Staging in an intercalation compound, with V₃, V₄, V₅ and μ

Each gallery of an infinite layered host is empty or full, n = 0 or 1, and full galleries must be at least 3 apart. The energy is the sum over i of w = V₃nᵢ₋₃nᵢ + V₄nᵢ₋₄nᵢ + V₅nᵢ₋₅nᵢ − μnᵢ. Bound the least energy per gallery, E₀, over all sequences, for (V₃, V₄, V₅, μ) = (4, 1, 3, 1), (2, 7, 3, 4), (1, 1, 2, 5) and (1, 2, 2, 2).

A sequence is a walk v → v′ on 9 states, the last five symbols, and w(x) is the cost of appending x, with × if that is forbidden. For any function u, u(v′) − u(v) telescopes, so E₀ ≥ min [w + u(v′) − u(v)] over all steps. Any cycle's mean cost is an upper bound, and the best u reaches the minimum mean cycle.

For (4, 1, 3, 1), no step is cheaper than appending 1 to 00000, so E₀ ≥ −1.

v | w(0) | w(1)
00000 | 0 | −1
00001 | 0 | ×
00010 | 0 | ×
00100 | 0 | 3
01000 | 0 | 0
01001 | 0 | ×
10000 | 0 | 2
10001 | 0 | ×
10010 | 0 | ×

Write the state as abdeg. A linear program finds the best polynomial u of each degree.
Karp's algorithm finds the cycle (000001), which gives E₀ ≤ −1/6. Gaps are relative to the full range of the energy per gallery, from the minimum to the maximum mean cycle, 7/6.
Degree 1, 5 coefficients: u = (d + 2e + 3g)/4 gives E₀ ≥ −1/4, a gap of 7.1%.
Degree 2, 8 coefficients: u = (a + 2b + 3d + 4e + 5g − 22ae − 5ag − 23bg)/6 gives E₀ ≥ −1/6. Then no excess Δ = w + u(v′) − u(v) + 1/6 is negative:

v | u | Δ(0) | Δ(1)
00000 | 0 | 1/6 | 0
00001 | 5/6 | 0 | ×
00010 | 2/3 | 0 | ×
00100 | 1/2 | 0 | 0
01000 | 1/3 | 0 | 0
01001 | −8/3 | 0 | ×
10000 | 1/6 | 0 | 17/6
10001 | 1/6 | 2/3 | ×
10010 | −17/6 | 7/2 | ×

Δ vanishes along 00001 → 00010 → 00100 → 01000 → 10000 → 00000 → 00001, which repeats (000001), which is stage 6, so E₀ = −μ/6 = −1/6. No other cycle ties. A cheapest fault, …(000001) 0000001 (000001)…, pays 1/6 on 00000 → 00000. Now vary μ alone. As E₀ is concave, certificates at the crossings and limits (not shown) prove the whole table.

a ground state | E₀ | range
(0) | 0 | μ ≤ 0
(000001) | −μ/6 | 0 ≤ μ ≤ 3
(0001) | (1 − μ)/4 | 3 ≤ μ ≤ 13
(001) | (4 − μ)/3 | μ ≥ 13

For (2, 7, 3, 4), no step is cheaper than appending 1 to 00000, so E₀ ≥ −4.

v | w(0) | w(1)
00000 | 0 | −4
00001 | 0 | ×
00010 | 0 | ×
00100 | 0 | −2
01000 | 0 | 3
01001 | 0 | ×
10000 | 0 | −1
10001 | 0 | ×
10010 | 0 | ×

Karp's algorithm finds the cycle (001), which gives E₀ ≤ −2/3. Gaps are relative to the full range, 17/12.
Degree 1, 5 coefficients: u = d + 2e + 3g gives E₀ ≥ −1, a gap of 24%.
Degree 2, 8 coefficients: u = (2a + 4b + 6d + 8e + 10g − 2ae − 19ag − 4bg)/3 gives E₀ ≥ −2/3. Then no excess Δ = w + u(v′) − u(v) + 2/3 is negative:

v | u | Δ(0) | Δ(1)
00000 | 0 | 2/3 | 0
00001 | 10/3 | 0 | ×
00010 | 8/3 | 0 | ×
00100 | 2 | 0 | 0
01000 | 4/3 | 0 | 0
01001 | 10/3 | 0 | ×
10000 | 2/3 | 0 | 7/3
10001 | −7/3 | 17/3 | ×
10010 | 8/3 | 0 | ×

Δ vanishes along 01001 → 10010 → 00100 → 01001, which repeats (001), which is stage 3, so E₀ = (V₃ − μ)/3 = −2/3. Other cycles, such as (000001), have no excess either. In all, 9 steps on 8 states lie on such cycles. The largest eigenvalue of their adjacency matrix is the root 1.1740 of x⁶ − x³ − 1, whose logarithm, 0.160, is the residual entropy per gallery. Now vary μ alone.

a ground state | E₀ | range
(0) | 0 | μ ≤ 0
(000001) | −μ/6 | 0 ≤ μ ≤ 4
(001) | (2 − μ)/3 | μ ≥ 4

For (1, 1, 2, 5), no step is cheaper than appending 1 to 00000, so E₀ ≥ −5.

v | w(0) | w(1)
00000 | 0 | −5
00001 | 0 | ×
00010 | 0 | ×
00100 | 0 | −4
01000 | 0 | −4
01001 | 0 | ×
10000 | 0 | −3
10001 | 0 | ×
10010 | 0 | ×

Degree 1, 5 coefficients: u = (3d + 7e + 11g)/3 gives E₀ ≥ −4/3. Then no excess Δ = w + u(v′) − u(v) + 4/3 is negative:

v | u | Δ(0) | Δ(1)
00000 | 0 | 4/3 | 0
00001 | 11/3 | 0 | ×
00010 | 7/3 | 0 | ×
00100 | 1 | 1/3 | 0
01000 | 0 | 4/3 | 1
01001 | 11/3 | 0 | ×
10000 | 0 | 4/3 | 2
10001 | 11/3 | 0 | ×
10010 | 7/3 | 0 | ×

Δ vanishes along 01001 → 10010 → 00100 → 01001, which repeats (001), which is stage 3, so E₀ = (V₃ − μ)/3 = −4/3. No other cycle ties. A cheapest fault, …(001) 0001001 (001)…, pays 1/3 on 00100 → 01000 and 1 on 01000 → 10001, or 4/3 in all. Now vary μ alone.

a ground state | E₀ | range
(0) | 0 | μ ≤ 0
(000001) | −μ/6 | 0 ≤ μ ≤ 2
(001) | (1 − μ)/3 | μ ≥ 2

For (1, 2, 2, 2), no step is cheaper than appending 1 to 00000, so E₀ ≥ −2.

v | w(0) | w(1)
00000 | 0 | −2
00001 | 0 | ×
00010 | 0 | ×
00100 | 0 | −1
01000 | 0 | 0
01001 | 0 | ×
10000 | 0 | 0
10001 | 0 | ×
10010 | 0 | ×

Karp's algorithm finds the cycle (001), which gives E₀ ≤ −1/3. Gaps are relative to the full range, 1/3.
Degree 1, 5 coefficients: u = (d + 2e + 3g)/2 gives E₀ ≥ −1/2, a gap of 50%.
Degree 2, 8 coefficients: u = (a + 2b + 3d + 4e + 5g − ae − 5ag − 2bg)/3 gives E₀ ≥ −1/3. Then no excess Δ = w + u(v′) − u(v) + 1/3 is negative:

v | u | Δ(0) | Δ(1)
00000 | 0 | 1/3 | 0
00001 | 5/3 | 0 | ×
00010 | 4/3 | 0 | ×
00100 | 1 | 0 | 0
01000 | 2/3 | 0 | 0
01001 | 5/3 | 0 | ×
10000 | 1/3 | 0 | 5/3
10001 | 1/3 | 4/3 | ×
10010 | 4/3 | 0 | ×

Δ vanishes along 01001 → 10010 → 00100 → 01001, which repeats (001), which is stage 3, so E₀ = (V₃ − μ)/3 = −1/3. Other cycles, such as (000001), have no excess either. In all, 9 steps on 8 states lie on such cycles. The largest eigenvalue of their adjacency matrix is the root 1.1740 of x⁶ − x³ − 1, whose logarithm, 0.160, is the residual entropy per gallery. Now vary μ alone.

a ground state | E₀ | range
(0) | 0 | μ ≤ 0
(000001) | −μ/6 | 0 ≤ μ ≤ 2
(001) | (1 − μ)/3 | μ ≥ 2